Ranking 4 shapes of H₈⁷⁺

Shape I: Sites 1–8 are fixed at (0,1,0), (0,1,1), (1,0,0), (1,0,1), (1,1,1), (1,1,2), (1,2,1) and (2,1,1), in units of 1.8.
Shape II: Sites 1–8 are fixed at (0,0,0), (0,1,0), (0,2,0), (0,2,1), (1,1,0), (1,1,1), (1,2,1) and (2,2,1), in units of 1.8.
Shape III: Sites 1–8 are fixed at (0,1,0), (0,1,1), (1,0,0), (1,1,0), (1,1,1), (1,2,0), (2,1,0) and (2,1,1), in units of 1.8.
Shape IV: Sites 1–8 are fixed at (0,0,0), (0,2,1), (1,0,0), (1,1,0), (1,1,1), (1,2,1), (2,0,0) and (2,2,1), in units of 1.8.
Each site holds a proton. An electron in ℝ³ has H = −½Δ − Σ Zᵢ/rᵢ in atomic units, Zᵢ being the 8 charges and rᵢ its distances to them. How do I, II, III and IV rank by the ground energy E, and by E + U with the nuclear repulsion U?

Bounds are rounded outwards (lower ones down, upper ones up). Differences and the percentage come from the printed bounds.

First, each one's point group, its repulsion, and the upper bound from an atomic orbital exp(−Zᵢrᵢ) on the best site:
I (Cs): U = 7/1.8 + 11/√6.48 + 4/√9.72 + 2/3.6 + 4/√16.2 is in [11.042461, 11.042462]. Site 5 feels the potential 5/1.8 + 2/2.55 ≈ 3.56, and gives E ≤ −3.83.
II (C₂): U = 8/1.8 + 8/√6.48 + 5/√9.72 + 2/3.6 + 2/√16.2 + 2/√19.44 + 1/5.4 is in [10.882145, 10.882146]. Site 2 feels the potential 3/1.8 + 2/2.55 + 1/3.12 + 1/4.41 ≈ 3.00, and gives E ≤ −3.35.
III (C₂v): U = 9/1.8 + 10/√6.48 + 4/√9.72 + 3/3.6 + 2/√16.2 is in [11.541608, 11.541609]. Site 4 feels the potential 5/1.8 + 2/2.55 ≈ 3.56, and gives E ≤ −3.83.
IV (C₂h): U = 7/1.8 + 6/√6.48 + 4/√9.72 + 2/3.6 + 3/√16.2 + 4/√19.44 + 2/5.4 is in [10.107412, 10.107413]. Site 4 feels the potential 2/1.8 + 3/2.55 + 2/3.12 ≈ 2.93, and gives E ≤ −3.31.

By Lieb's monotonicity theorem, E can't fall if none of the 28 distances shrinks.
E(II) ≤ E(IV): sending II's sites 1–8 to IV's 1, 3, 7, 2, 4, 5, 6, 8 stretches R₂₄ from 2.55 to 4.41, R₂₇ from 3.12 to 4.02, R₃₄ from 1.8 to 5.4 and R₃₇ from 2.55 to 4.41.

Write E = −k²/2. Relative to −½Δ + k²/2, each k/rᵢ has the eigenvalue 1/n on the nth shell of Sturmians (hydrogen orbitals with exponent k) about its site. Raising these to 1/(N+1) past shell N can only strengthen the attraction, and dropping them only weaken it, so finite matrices enclose E (Birman–Schwinger). The table has these enclosures, and how many of the 6 pairs they order.
N | I | II | III | IV | by E | by E+U | time
2 | [−5.69, −2.18] | [−5.68, −2.14] | [−5.70, −2.29] | [−5.66, −1.97] | 0 | 0 | 0.1 s
4 | [−4.11, −3.57] | [−4.00, −3.39] | [−4.21, −3.72] | [−3.84, −3.06] | 0 | 1 | 0.1 s
6 | [−4.035, −3.981] | [−3.889, −3.795] | [−4.141, −4.095] | [−3.69, −3.57] | 6 | 5 | 0.3 s
9 | [−4.023, −4.008] | [−3.872, −3.855] | [−4.129, −4.115] | [−3.664, −3.643] | 6 | 5 | 2.5 s

N = 9 leaves open I/II in E + U. The ground state is invariant under its point group, and the same shells give a floor ρ under the second invariant level. So an invariant Gaussian trial function with variance σ² has Temple's E ≥ ⟨H⟩ − σ²/(ρ − ⟨H⟩).
I: 503 functions (56 s) give E ≤ ⟨H⟩ ≤ −4.0172411 and σ² ≤ 3.33×10⁻⁵; with ρ = −3.3, E(I) ≥ −4.0172411 − 3.33×10⁻⁵/0.7172411 ≥ −4.017288.
II: 452 functions (45 s) give E ≤ ⟨H⟩ ≤ −3.8662667 and σ² ≤ 4.01×10⁻⁵; with ρ = −3.27, E(II) ≥ −3.8662667 − 4.01×10⁻⁵/0.5962667 ≥ −3.866334.

With the best bounds above, the differences in E are I − III in [0.097, 0.112], II − I in [0.15090, 0.15103] and IV − II in [0.202, 0.224]. So III < I < II < IV. The widest enclosure is 4.7% of the least difference between III and IV, 0.451. The differences in E + U are II − IV in [0.551, 0.573], I − II in [0.00929, 0.00941] and III − I in [0.387, 0.402]. So IV < II < I < III.